Cutting a 12-site piece of the triangular lattice into fragments: lower bounds in the extended Hubbard model

The sites, with one orbital each, lie on a triangular grid:

   1   2       3
 4   5   6   7   8
   9  10  11
    12

The 21 nearest-neighbour bonds are 1–2, 4–5–6–7–8, 9–10–11, 1–4, 1–5, 2–5, 2–6, 3–7, 3–8, 4–9, 5–9, 5–10, 6–10, 6–11, 7–11, 9–12 and 10–12. The Hamiltonian is H = −t Σ hᵢⱼ + U Σ nᵢ↑nᵢ↓ + V Σ (nᵢ − 1)(nⱼ − 1), where hᵢⱼ = Σσ (c†ᵢσ cⱼσ + h.c.) hops along a bond. Here t = 1, U = 6 and V = 2 on the bonds, so energies are in units of t.

We bound E₀, the lowest energy of this finite lattice model with 10 electrons, using interacting pieces of at most four sites.

Bounds are rounded outwards (lower ones down, upper ones up, after a tiny safety margin that can shift even round values). Gaps and percentages come from the printed numbers.

From above, the best determinant found, which breaks spin symmetry with |n↑ − n↓| up to 0.75, gives −10.844 and a Lanczos vector of spin 0 over 627,264 determinants gives E₀ ≤ −12.723, with a hopping energy of −16.7. For a lower bound, put xᵢ = nᵢ − 1 and qᵢ = xᵢ²/2. Since Σxᵢ = −2, the on-site terms equal 6Σqᵢ − 6, and any multiple μ(Σxᵢ + 2) can be subtracted. If H is cut into pieces, E₀ is at least the sum of their lowest eigenvalues, each taken over all electron numbers N and spins S (Anderson's bound).

Start with the bonds. Each term is shared equally among those of the 21 pieces that contain it. Here μ = −6, which leaves a constant of 6. Like pieces share a row.

piece | how many | N, S | energy ≥
−h₁₂ + 2(q₁ + q₂) + 2(x₁ + x₂) + 2x₁x₂ | 2 | 1, 1/2 or 2, 0 | −2.0001
−h₁₅ + 2q₁ + q₅ + 2x₁ + x₅ + 2x₁x₅ | 3 | 2, 0 | −2.5535
−h₂₆ + 2q₂ + 1.2q₆ + 2x₂ + 1.2x₆ + 2x₂x₆ | 3 | 2, 0 | −2.3929
−h₃₇ + 3q₃ + (3/2)q₇ + 3x₃ + (3/2)x₇ + 2x₃x₇ | 3 | 2, 0 | −2.3343
−h₃₈ + 3(q₃ + q₈) + 3(x₃ + x₈) + 2x₃x₈ | 1 | 1, 1/2 | −2.5001
−h₄₉ + 2q₄ + (3/2)q₉ + 2x₄ + (3/2)x₉ + 2x₄x₉ | 2 | 2, 0 | −2.1981
−h₅₆ + q₅ + 1.2q₆ + x₅ + 1.2x₆ + 2x₅x₆ | 2 | 2, 0 | −2.5152
−h₅₉ + q₅ + (3/2)q₉ + x₅ + (3/2)x₉ + 2x₅x₉ | 1 | 2, 0 | −2.4959
−h₆₇ + 1.2q₆ + 1.5q₇ + 1.2x₆ + 1.5x₇ + 2x₆x₇ | 2 | 2, 0 | −2.3816
−h₆,₁₀ + 1.2(q₆ + q₁₀) + 1.2(x₆ + x₁₀) + 2x₆x₁₀ | 1 | 2, 0 | −2.4397
−h₁₀,₁₂ + 1.2q₁₀ + 3q₁₂ + 1.2x₁₀ + 3x₁₂ + 2x₁₀x₁₂ | 1 | 2, 0 | −2.6190

So E₀ ≥ 6 − 2×2.0001 − 3×2.5535 − 3×2.3929 − 3×2.3343 − 2.5001 − 2×2.1981 − 2×2.5152 − 2.4959 − 2×2.3816 − 2.4397 − 2.6190 = −44.0868. The pieces' ground states disagree: ⟨q₁⟩ is 0.250 in {1, 2} but 0.334 in {1, 5} (the symmetry-averaged trial state has 0.202). Moving a little of a term to the piece where it contributes the higher energy raises the sum.

The next table tunes the shares, then adds a free-electron piece that spans the whole graph (its minimum is −Σ|one-electron levels|), and then lets overlapping pieces trade terms Sᵢ·Sⱼ, xᵢxⱼ and longer hops that cancel in the sum. Each entry has its own tuned μ.

pieces | how many | sites in each | equal | tuned | free piece | trades | gap/hopping energy | seconds
bonds | 21 | 2 | −44.09 | −41.54 | −25.82 | −25.82 | 78% | 2.3
connected triples | 42 | 3 | −29.53 | −21.77 | −17.32 | −16.97 | 25% | 15
triangles | 10 | 3 | −23.23 | −22.59 | −17.37 | −17.36 | 28% | 1.3
fused triangles (joined in pairs where they share a bond) | 10 | 3–4 | −18.86 | −16.54 | −15.99 | −15.91 | 19% | 3.1

For the fused triangles, the three steps remove 38%, 9% and 1% of the equal shares' gap.

Here is a whole certificate on the triangles, with the shares from the column “free piece” rounded. Here μ = −2, which leaves a constant of −2. A piece's slack is its mean in the trial state less its bound.

piece | copies | N, S | energy ≥ | slack
−0.1(h₁₂ + h₁₅) − 0.15h₂₅ + 2.75(q₁ + q₂) + 1.5q₅ + 1.15x₁ + 1.05x₂ + 0.7x₅ + 2x₁x₂ + 1.5x₁x₅ + 1.35x₂x₅ | 1 | 2, 0 | −0.167 | 0.259
−0.15h₁₄ − 0.2(h₁₅ + h₄₅) + 3.25q₁ + 3.45q₄ + 0.6q₅ + 1.15x₁ + x₄ + 0.2x₅ + 2x₁x₄ + 0.5x₁x₅ + 0.55x₄x₅ | 1 | 3, 1/2 | −0.200 | 0.406
−0.15h₂₅ − 0.05(h₂₆ + h₅₆) + 3.25q₂ + 0.5q₅ + 1.6q₆ + 0.95x₂ + 0.2x₅ + 0.65x₆ + 0.65x₂x₅ + 2x₂x₆ + 0.6x₅x₆ | 1 | 3, 1/2 | −0.119 | 0.426
−0.55(h₃₇ + h₇₈) − 0.95h₃₈ + 6(q₃ + q₈) + 3.75q₇ + 2.05(x₃ + x₈) + 0.85x₇ + 2(x₃x₇ + x₃x₈ + x₇x₈) | 1 | 2, 0 | −1.100 | 0.145
−0.1h₄₅ − 0.05(h₄₉ + h₅₉) + 2.55q₄ + 1.4q₅ + 2.1q₉ + 0.95x₄ + 0.65x₅ + 0.9x₉ + 1.45x₄x₅ + 2x₄x₉ + 1.4x₅x₉ | 1 | 3, 1/2 | −0.100 | 0.328
1.4(q₅ + q₆ + q₁₀) + 0.7(x₅ + x₆ + x₁₀) + 1.4(x₅x₆ + x₅x₁₀ + x₆x₁₀) | 1 | tie, 2 to 3 electrons | −0.001 | 0.336
0.6(q₅ + q₉ + q₁₀) + 0.3(x₅ + x₉ + x₁₀) + 0.6(x₅x₉ + x₅x₁₀ + x₉x₁₀) | 1 | tie, 2 to 3 electrons | −0.001 | 0.127
−0.1(h₆₇ + h₇,₁₁) − 0.15h₆,₁₁ + 2.2q₆ + 2.25q₇ + 3.2q₁₁ + 0.9x₆ + 0.95x₇ + 1.1x₁₁ + 2(x₆x₇ + x₇x₁₁) + 1.55x₆x₁₁ | 1 | 3, 1/2 | −0.149 | 0.360
−0.1h₆,₁₀ − 0.15h₆,₁₁ − 0.05h₁₀,₁₁ + 0.8q₆ + 1.75q₁₀ + 2.8q₁₁ + 0.25x₆ + 0.75x₁₀ + 0.85x₁₁ + 0.6x₆x₁₀ + 0.45x₆x₁₁ + 2x₁₀x₁₁ | 1 | 3, 1/2 | −0.127 | 0.391
−0.35(h₉,₁₀ + h₉,₁₂) − 0.3h₁₀,₁₂ + 3.3q₉ + 2.25q₁₀ + 6q₁₂ + 1.05x₉ + 0.75x₁₀ + 2x₁₂ + 1.4x₉x₁₀ + 2(x₉x₁₂ + x₁₀x₁₂) | 1 | 3, 1/2 | −0.382 | 0.394
−0.9(h₁₂ + h₆₇ + h₆,₁₀ + h₇,₁₁) − 0.85h₁₄ − 0.7(h₁₅ + h₂₅ + h₄₅ + h₆,₁₁ + h₁₀,₁₂) − 0.95(h₂₆ + h₄₉ + h₅₆ + h₅₉ + h₁₀,₁₁) − 0.45(h₃₇ + h₇₈) − 0.05h₃₈ − h₅,₁₀ − 0.65(h₉,₁₀ + h₉,₁₂) − 0.3x₁ − 0.05(x₃ + x₈) + 0.05(x₄ + x₁₁) − 0.75x₅ − 0.5(x₆ + x₁₀) + 0.2x₇ − 0.25x₉ | 1 | free | −13.269 | 1.720

So E₀ ≥ −2 − 0.167 − 0.200 − 0.119 − 1.100 − 0.100 − 0.001 − 0.001 − 0.149 − 0.127 − 0.382 − 13.269 = −17.615. The slacks add up to 4.892, which is this certificate's gap, and 35% of that lies in the free piece. The best entry in the table of all the cuts gives −15.91 ≤ E₀ ≤ −12.723.